Forces and potentials from energy bounds for ¹Σ⁺, ³Σ⁺ and ³Π in FBe¹¹⁺ at R = 1 bohr

Two electrons move in the continuum around fixed nuclei: F and Be are a distance R apart, where R = 1. In atomic units Ĥ = h₁ + h₂ + 1/r₁₂, with h = −∇²/2 − 9/r_F − 4/r_Be. Energies omit the nuclear repulsion, 36/1 = 36. The point group is C∞v, of whose rotations about the z axis only multiples of 45° are used to sort the states. In each of the sectors ¹Σ⁺ (totally symmetric), ³Σ⁺ and ³Π (transforming like x), the levels are E₀ ≤ E₁ ≤ …, with each multiplet counted once. What does an enclosure of E₀ prove about the exact state?

Bounds are rounded outwards (lower ones and ρ down, upper ones up), and the factor 2λ + 2c − s is rounded up. Relative widths come from the printed numbers.

Certified lower bounds on the levels of h include −44.562 (1σ), −17.858 (2σ), −13.966 (1π), −13.315 (3σ), −13.109 (4σ), −9.020 (2π) and −7.013 (3π). Their sums bound the levels of Ĥ, as the repulsion is positive. Bazley's projection, 1/r₁₂ ≥ (Q r₁₂ Q)⁻¹ with Q spanned by the pairs of 46 orbitals, restores part of it:

sector | some low configurations without repulsion | Bazley's E₀ ≥ | Bazley's E₁ ≥
¹Σ⁺ | (1σ)² −89.124, 1σ 2σ −62.420, 1σ 3σ −57.877 | −84.105 | −61.097
³Σ⁺ | 1σ 2σ −62.420, 1σ 3σ −57.877, 1σ 4σ −57.671 | −61.150 | −56.270
³Π | 1σ 1π −58.528, 1σ 2π −53.582, 1σ 3π −51.575 | −56.580 | −52.484

A normalized ψ of K correlated Gaussians has λ = ⟨Ĥ⟩ and r = (Ĥ − λ)ψ. Even with half its kinetic energy, h is certified to stay above −93. So with T the electrons' kinetic energy and any s > 0, Ĥ + c ≥ (T + s)/2 for c = 186 + s/2. Given ρ ≤ E₁ and μ ≥ ⟨r|(Ĥ + c)⁻¹|r⟩, the weighted Temple inequality bounds λ − E₀ by ε = μ(ρ + c)/(ρ − λ). Where Bazley's bound on E₀ is closer, ε is the distance to that. The part χ of ψ orthogonal to the exact state lies above ρ and has ⟨χ|Ĥ − E₀|χ⟩ ≤ ε, so ‖χ‖² ≤ b = ε/(ρ − λ) and ⟨χ|T|χ⟩ ≤ τ = 2ε + (2λ + 2c − s)b. By hydrogen's inequality ⟨χ|1/r|χ⟩ ≤ ‖χ‖‖∇χ‖, its 1/r₁₂ is at most √(bτ), and its Σ1/r over both electrons twice that. For an operator A ≥ 0, √⟨A⟩ obeys the triangle inequality, so the exact mean lies between the two values (√⟨ψ|A|ψ⟩ ± √⟨χ|A|χ⟩)², once the larger is divided by 1 − b. Each step is rounded outwards, with μ covering the rounding of λ, and each ± has one more unit in its last digit for the rounding of the root before it.

¹Σ⁺ has ρ = −61.1, s = 50 and c = 211. Some smaller bases give:

K | λ | μ | ε | b | τ | √(T in ψ) ± √τ | exact T
16 | −83.5419 | 0.00982 | 0.0656 | 0.00293 | 0.732 | 8.688 ± 0.857 | [61, 92]
32 | −83.54555 | 0.000557 | 0.00372 | 0.000166 | 0.0415 | 8.688 ± 0.205 | [71.9, 79.1]
64 | −83.545764 | 2.45×10⁻⁵ | 0.000164 | 7.31×10⁻⁶ | 0.00183 | 8.6883 ± 0.0429 | [74.7, 76.3]

At K = 128 (5.2 s), λ = −83.5457721 and μ = 3.21×10⁻⁶. Rounding up, ε = 0.0000215, b = 0.0000215/22.4457721 = 9.58×10⁻⁷, τ = 2·0.0000215 + 204.91·9.58×10⁻⁷ = 0.000240 and √(bτ) = 1.52×10⁻⁵.

A | mean in ψ | its root ± √(bound in χ) | exact mean | relative width
T | 75.48627 | 8.6883 ± 0.0156 | [75.21, 75.76] | 0.73%
1/r₁₂ | 5.309819 | 2.30430 ± 0.00391 | [5.291, 5.328] | 0.70%
Σ1/r_F | 17.368139 | 4.16751 ± 0.00553 | [17.322, 17.415] | 0.54%
Σ1/r_Be | 2.007153 | 1.41674 ± 0.00553 | [1.991, 2.023] | 1.6%

³Σ⁺ has ρ = −56.27, s = 50 and c = 211. Some smaller bases give:

K | λ | μ | ε | b | τ | √(T in ψ) ± √τ | exact T
32 | −61.070 | 0.0119 | 0.080 | 0.0167 | 4.34 | 6.98 ± 2.10 | [23, 84]
64 | −61.0757 | 0.000880 | 0.0284 | 0.00591 | 1.54 | 6.98 ± 1.26 | [32, 69]
128 | −61.07612 | 7.89×10⁻⁵ | 0.00255 | 0.000531 | 0.138 | 6.977 ± 0.373 | [43, 55]

At K = 256 (19 s), λ = −61.076148 and μ = 1.76×10⁻⁵. Rounding up, ε = 0.000567, b = 0.000567/4.806148 = 0.000118, τ = 2·0.000567 + 249.85·0.000118 = 0.0307 and √(bτ) = 0.00191.

A | mean in ψ | its root ± √(bound in χ) | exact mean | relative width
T | 48.6852 | 6.977 ± 0.177 | [46.2, 51.2] | 10%
1/r₁₂ | 1.23091 | 1.1095 ± 0.0439 | [1.13, 1.34] | 17%
Σ1/r_F | 10.29808 | 3.2091 ± 0.0620 | [9.90, 10.71] | 7.9%
Σ1/r_Be | 4.57740 | 2.1395 ± 0.0620 | [4.31, 4.85] | 12%

³Π has ρ = −52.49, s = 50 and c = 211 (its Gaussians also reach ³Φ, which Bazley's bound puts above −48.714). Some smaller bases give:

K | λ | μ | ε | b | τ | √(T in ψ) ± √τ | exact T
32 | −56.497 | 0.00284 | 0.083 | 0.0208 | 5.56 | 7.00 ± 2.37 | [21, 90]
64 | −56.4983 | 0.000679 | 0.0269 | 0.00672 | 1.80 | 7.00 ± 1.36 | [31, 71]
128 | −56.49855 | 0.000143 | 0.00566 | 0.00142 | 0.380 | 7.002 ± 0.618 | [40, 59]

At K = 256 (26 s), λ = −56.49859 and μ = 4.47×10⁻⁵. Rounding up, ε = 0.00177, b = 0.00177/4.00859 = 0.000442, τ = 2·0.00177 + 259.01·0.000442 = 0.119 and √(bτ) = 0.00726.

A | mean in ψ | its root ± √(bound in χ) | exact mean | relative width
T | 49.0246 | 7.002 ± 0.346 | [44.3, 54.1] | 20%
1/r₁₂ | 1.89584 | 1.3769 ± 0.0854 | [1.66, 2.14] | 25%
Σ1/r_F | 11.0400 | 3.323 ± 0.122 | [10.2, 11.9] | 15%
Σ1/r_Be | 2.0149 | 1.419 ± 0.122 | [1.68, 2.38] | 35%

The total energy E is E₀ ∈ [λ − ε, λ] plus the centres' own 36. The virial theorem gives the force on a uniform stretch, −R dE/dR = E + ⟨T⟩:

state | E | E + ⟨T⟩ | dE/dR | the frame tends to
¹Σ⁺ | [−47.5458, −47.5457] | [27.6642, 28.2143] | [−28.22, −27.66] | expand
³Σ⁺ | [−25.0768, −25.0761] | [21.1232, 26.1239] | [−26.2, −21.1] | expand
³Π | [−20.5004, −20.4985] | [23.7996, 33.6015] | [−33.7, −23.7] | expand

The exact means are ordered (with overlapping ones in braces) as follows.
T: {³Π, ³Σ⁺} < ¹Σ⁺
1/r₁₂: ³Σ⁺ < ³Π < ¹Σ⁺
Σ1/r_F: {³Σ⁺, ³Π} < ¹Σ⁺
Σ1/r_Be: {³Π, ¹Σ⁺} < ³Σ⁺